An expectation value from energy bounds for a quadratic potential with a 1/r³ core in four dimensions

(a) A particle in four dimensions has H = −∇² + V with V = 9r² + 1/r³ (ħ²/2m = 1). E₀ is its lowest energy with angular momentum ℓ = 2. Enclose ⟨r²⟩₀, the average in the eigenstate of energy E₀.
(b) As in (a), with V = 9r² + 4/r³.

Bounds are rounded outwards (lower ones down, upper ones up). Gaps and percentages come from the rounded numbers as printed.

(a) Writing ψ = r²Yf(r), with Y a spherical harmonic, makes f a radial function in 8 dimensions, with ∇²f = f″ + 7f′/r and weight r⁷.

If H + λO ≥ e, then E₀ + λ⟨O⟩₀ ≥ e. With an upper bound on E₀, each sign of λ bounds ⟨O⟩₀ from one side. Here O = r². Take f = φ = r^(9/2) e^(−15r/2), so that f′/φ = 9/(2r) − 15/2. Averaging over the normalized φ², ⟨rⁿ⁺¹⟩/⟨rⁿ⟩ = (n + 17)/15, so ⟨1/r³⟩ = 225/224, ⟨1/r²⟩ = 15/16, ⟨1/r⟩ = 15/16 and ⟨r²⟩ = 34/25. Then
  kinetic = ⟨225/4 − 135/(2r) + 81/(4r²)⟩ = 225/4 − 2025/32 + 1215/64 = 765/64
  potential = ⟨9r² + 1/r³⟩ = 306/25 + 225/224 = 74169/5600
and E₀ ≤ 765/64 + 74169/5600 < 25.20. That decimal is used below.

For real W(r), integrating ‖f′ + Wf‖² by parts gives H = A†A + U, with A = d/dr + W and U = V + div W − W², where div W = W′ + 7W/r (it is enough to treat f that vanish near r = 0). As A†A ≥ 0, H ≥ inf U, and a number lies under U if the difference can be written with no negative term.

With λ = 2, V becomes 11r² + 1/r³. For W = 13r/4,
  div W = 26 and W² = 169r²/16
  U = 7r²/16 + 26 + 1/r³
  r³(U − 217/8) = 7r⁵/16 − 9r³/8 + 1 = (r − 5/4)²(7r³/16 + 35r²/32 + 237r/256 + 155/256) + 275r/4096 + 221/4096 ≥ 0
so H + 2O ≥ 217/8 = 27.125. Hence ⟨O⟩₀ ≥ (217/8 − 25.2)/2 = 77/80 > 0.962.

With λ = −2, V becomes 7r² + 1/r³. For W = 66r/25 − 1/(5r),
  div W = 528/25 − 6/(5r²) and W² = 4356r²/625 − 132/125 + 1/(25r²)
  U = 19r²/625 + 2772/125 − 31/(25r²) + 1/r³
  r³(U − 548/25) = 19r⁵/625 + 32r³/125 − 31r/25 + 1 = r(r − 1)²(19r²/625 + 38r/625 + 217/625) + (396/625)(r − 124/99)² + 371/61875 ≥ 0
so H − 2O ≥ 548/25 = 21.92. Hence ⟨O⟩₀ ≤ (548/25 − 25.2)/(−2) = 41/25 = 1.64.

So 0.962 ≤ ⟨r²⟩₀ ≤ 1.640, a gap of 99.3% of the observable's standard deviation (0.683). Numerically (uncertified) ⟨r²⟩₀ ≈ 1.4198. On the same scale the lower bound misses it by 67%, and the upper by 32%.

(b) Take f = (1 − 2r/5)φ with φ = r^(9/2) e^(−6r), so that f′/φ = 12r/5 − 41/5 + 9/(2r). Averaging over the normalized φ², ⟨rⁿ⁺¹⟩/⟨rⁿ⟩ = (n + 17)/12, so ⟨1/r³⟩ = 18/35, ⟨1/r²⟩ = 3/5, ⟨1/r⟩ = 3/4, ⟨r⟩ = 17/12, ⟨r²⟩ = 17/8, ⟨r³⟩ = 323/96 and ⟨r⁴⟩ = 1615/288. Then
  norm = ⟨4r²/25 − 4r/5 + 1⟩ = 17/50 − 17/15 + 1 = 31/150
  kinetic = ⟨144r²/25 − 984r/25 + 2221/25 − 369/(5r) + 81/(4r²)⟩ = 306/25 − 1394/25 + 2221/25 − 1107/20 + 243/20 = 53/25
  potential = ⟨36r⁴/25 − 36r³/5 + 9r² + 16/(25r) − 16/(5r²) + 4/r³⟩ = 323/40 − 969/40 + 153/8 + 12/25 − 48/25 + 72/35 = 5029/1400
and E₀ ≤ (53/25 + 5029/1400)/(31/150) = 23991/868 < 27.640. That decimal is used below.

With λ = 1, V becomes 10r² + 4/r³. For W = 63r/20 − 4/(5r),
  div W = 126/5 − 24/(5r²) and W² = 3969r²/400 − 126/25 + 16/(25r²)
  U = 31r²/400 + 756/25 − 136/(25r²) + 4/r³
  r³(U − 461/16) = 31r⁵/400 + 571r³/400 − 136r/25 + 4 = (r − 1)²(31r³/400 + 31r²/200 + 83r/50 + 23/26) + (5929/2600)(r − 90/77)² ≥ 0
so H + O ≥ 461/16 > 28.812. Hence ⟨O⟩₀ ≥ (461/16 − 27.64) = 469/400 > 1.172.

With λ = −1, V becomes 8r² + 4/r³. For W = 45r/16 − 3/(4r),
  div W = 45/2 − 9/(2r²) and W² = 2025r²/256 − 135/32 + 9/(16r²)
  U = 23r²/256 + 855/32 − 81/(16r²) + 4/r³
  r³(U − 769/30) = 23r⁵/256 + 521r³/480 − 81r/16 + 4 = (r − 6/5)²(23r³/256 + 69r²/320 + 7073r/4800 + 2479/604000) + (77841/24160)(r − 7766/6975)² ≥ 0
so H − O ≥ 769/30 > 25.633. Hence ⟨O⟩₀ ≤ (769/30 − 27.64)/(−1) = 301/150 < 2.007.

So 1.172 ≤ ⟨r²⟩₀ ≤ 2.007, a gap of 116% of the observable's standard deviation (0.721). Numerically (uncertified) ⟨r²⟩₀ ≈ 1.6165. On the same scale the lower bound misses it by 62%, and the upper by 54%.